Casimir inequalities for the spin-(5/2, ½, 5/2) Heisenberg isosceles triangular tube

Each cell n ∈ ℤ has spins aₙ, bₙ and cₙ of lengths 5/2, ½ and 5/2 (ħ = 1), and

H = Σₙ [2 (aₙ·aₙ₊₁ + bₙ·bₙ₊₁ + cₙ·cₙ₊₁) + aₙ·bₙ + bₙ·cₙ + 3 aₙ·cₙ].

Bound the ground-state energy per cell, e, in exact rationals by adding angular momenta.

Bounds are rounded outwards (lower ones down, upper ones up). The gap and percentages come from the printed bounds.

Averaged over n, let x = ⟨aₙ·aₙ₊₁ + cₙ·cₙ₊₁⟩/2, y = ⟨bₙ·bₙ₊₁⟩, z = ⟨aₙ·bₙ + bₙ·cₙ⟩/2 and u = ⟨aₙ·cₙ⟩, so that e = 4x + 2y + 2z + 3u. A block here is two groups of spins, with one coupling inside each and one between them. The pairs in a group of total length A add up to [A(A + 1) − Σs(s + 1)]/2, and groups of lengths A ≥ B have a scalar product in [−B(A + 1), AB]. A block's lowest level, averaged over its images under the lattice's symmetries, is a linear inequality on the means, and a linear program combines these.

Single bonds give x ≥ −35/4, y ≥ −3/4, z ≥ −7/4 and u ≥ −35/4, so e ≥ −35 − 3/2 − 7/2 − 105/4 = −265/4 = −66.25.

Blocks of three spins:
- a₂·(a₁ + a₃) ≥ −5/2×(5 + 1), so x ≥ −15/2 (the last optimum had −35/4).
- a₁·(c₁ + a₂) ≥ −5/2×(5 + 1), so x + u ≥ −15 (was −35/2).
- b₂·(b₁ + b₃) ≥ −½×(1 + 1), so y ≥ −1/2 (was −3/4).
- With a₁ + c₁ of length 0, 1, 2, 3, 4 or 5, 4 b₁·(a₁ + c₁) + a₁·c₁ is at least −35/4, −47/4, −47/4, −43/4, −35/4 or −23/4, so 8z + u ≥ −47/4 (was −91/4).
Then e = (5/4)x + (11/4)(x + u) + 2y + (1/4)(8z + u) ≥ −75/8 − 165/4 − 1 − 47/16 = −873/16 = −54.5625. An optimal point is x = −15/2, y = −1/2, z = −17/32, u = −15/2.

Blocks of up to four spins:
- a₂·(a₁ + c₂ + a₃) ≥ −5/2×(15/2 + 1), so 2x + u ≥ −85/4 (was −45/2).
- (a₁ + b₁ + c₁)² ≥ 3/4 (spin ½ or more) puts its three pairs' sum at or above (3/4 − 2×35/4 − 3/4)/2, so 2z + u ≥ −35/4.
Then e = 2(2x + u) + 2y + (2z + u) ≥ −85/2 − 1 − 35/4 = −209/4 = −52.25. An optimal point is x = −27/4, y = −1/2, z = −1/2, u = −31/4. Such blocks of five or six gain nothing in x, y, z and u alone.

All two-group blocks of up to six among seven consecutive spins (ordered a₁, b₁, c₁, a₂, …), with 10 unknowns, stay at −209/4.

From above, take products of blocks in which two groups at full length are coupled to their least total spin. The projection theorem gives the moments, and a bond between blocks has their product. Periods of 1, 2 and 3 cells were searched.
- Single spins, repeated every two cells: point a₁, b₂, c₂ up and b₁, c₁, a₂ down. Then x = −25/4, y = −1/4, z = (−2×5/4 + 2×5/4)/4 = 0 and u = −25/4, so e ≤ −177/4 = −44.25.
- Pairs, repeated every two cells: couple b₁ with b₂ to a singlet, so that ⟨b₁·b₂⟩ = −3/4; point a₁, c₂ up and c₁, a₂ down. Then x = −25/4, y = (−3/4 + 0)/2 = −3/8, z = 0 and u = −25/4, so e ≤ −89/2 = −44.5.
- Up to four spins: nothing lower was found.

Numerically, locally translation-invariant density matrices on 7 spins certify e ≥ −53.665 (3 s for the best cluster tried), and a matrix-product state of bond dimension 32 certifies e ≤ −49.122 (3 s). The gap between the rational bounds −209/4 and −89/2 is 7.75, about 16% of |e| ≈ 49.122.

The matrix-product state has x = −6.617, y = −0.425, z = −0.057 and u = −7.230 (uncertified). Its excess over −209/4, which includes its own error, is the sum of each inequality's slack times its multiplier:

inequality | slack | multiplier | product
2x + u ≥ −85/4 | 0.786 | 2 | 1.572
y ≥ −1/2 | 0.075 | 2 | 0.150
2z + u ≥ −35/4 | 1.406 | 1 | 1.406

These products, from the rounded means, add up to 3.128.

With coupling J on the u bonds, e = 4x + 2y + 2z + Ju. Other blocks then matter too:
- With a₁ + c₁ of length 0, 1, 2, 3, 4 or 5, 8 b₁·(a₁ + c₁) + a₁·c₁ is at least −35/4, −63/4, −71/4, −75/4, −75/4 or −71/4, so 16z + u ≥ −75/4.
- a₂·(a₁ + b₂ + a₃) ≥ −5/2×(11/2 + 1), so 2x + z ≥ −65/4.
- With a₁ + c₁ of length 0, 1, 2, 3, 4 or 5, 6 b₁·(a₁ + c₁) + a₁·c₁ is at least −35/4, −55/4, −59/4, −59/4, −55/4 or −47/4, so 12z + u ≥ −59/4.

J | optimal x, y, z, u | e ≥
0 to 1/8 | −15/2, −1/2, −5/4, 5/4 | −67/2 + (5/4)J
1/8 to 1/6 | −15/2, −1/2, −1, −11/4 | −33 − (11/4)J
1/6 to 1/4 | −15/2, −1/2, −3/4, −23/4 | −65/2 − (23/4)J
1/4 to 9/4 | −15/2, −1/2, −11/16, −25/4 | −259/8 − (25/4)J
9/4 to 3 | −27/4, −1/2, −1/2, −31/4 | −29 − (31/4)J
3 to 8 | −25/4, −1/2, 0, −35/4 | −26 − (35/4)J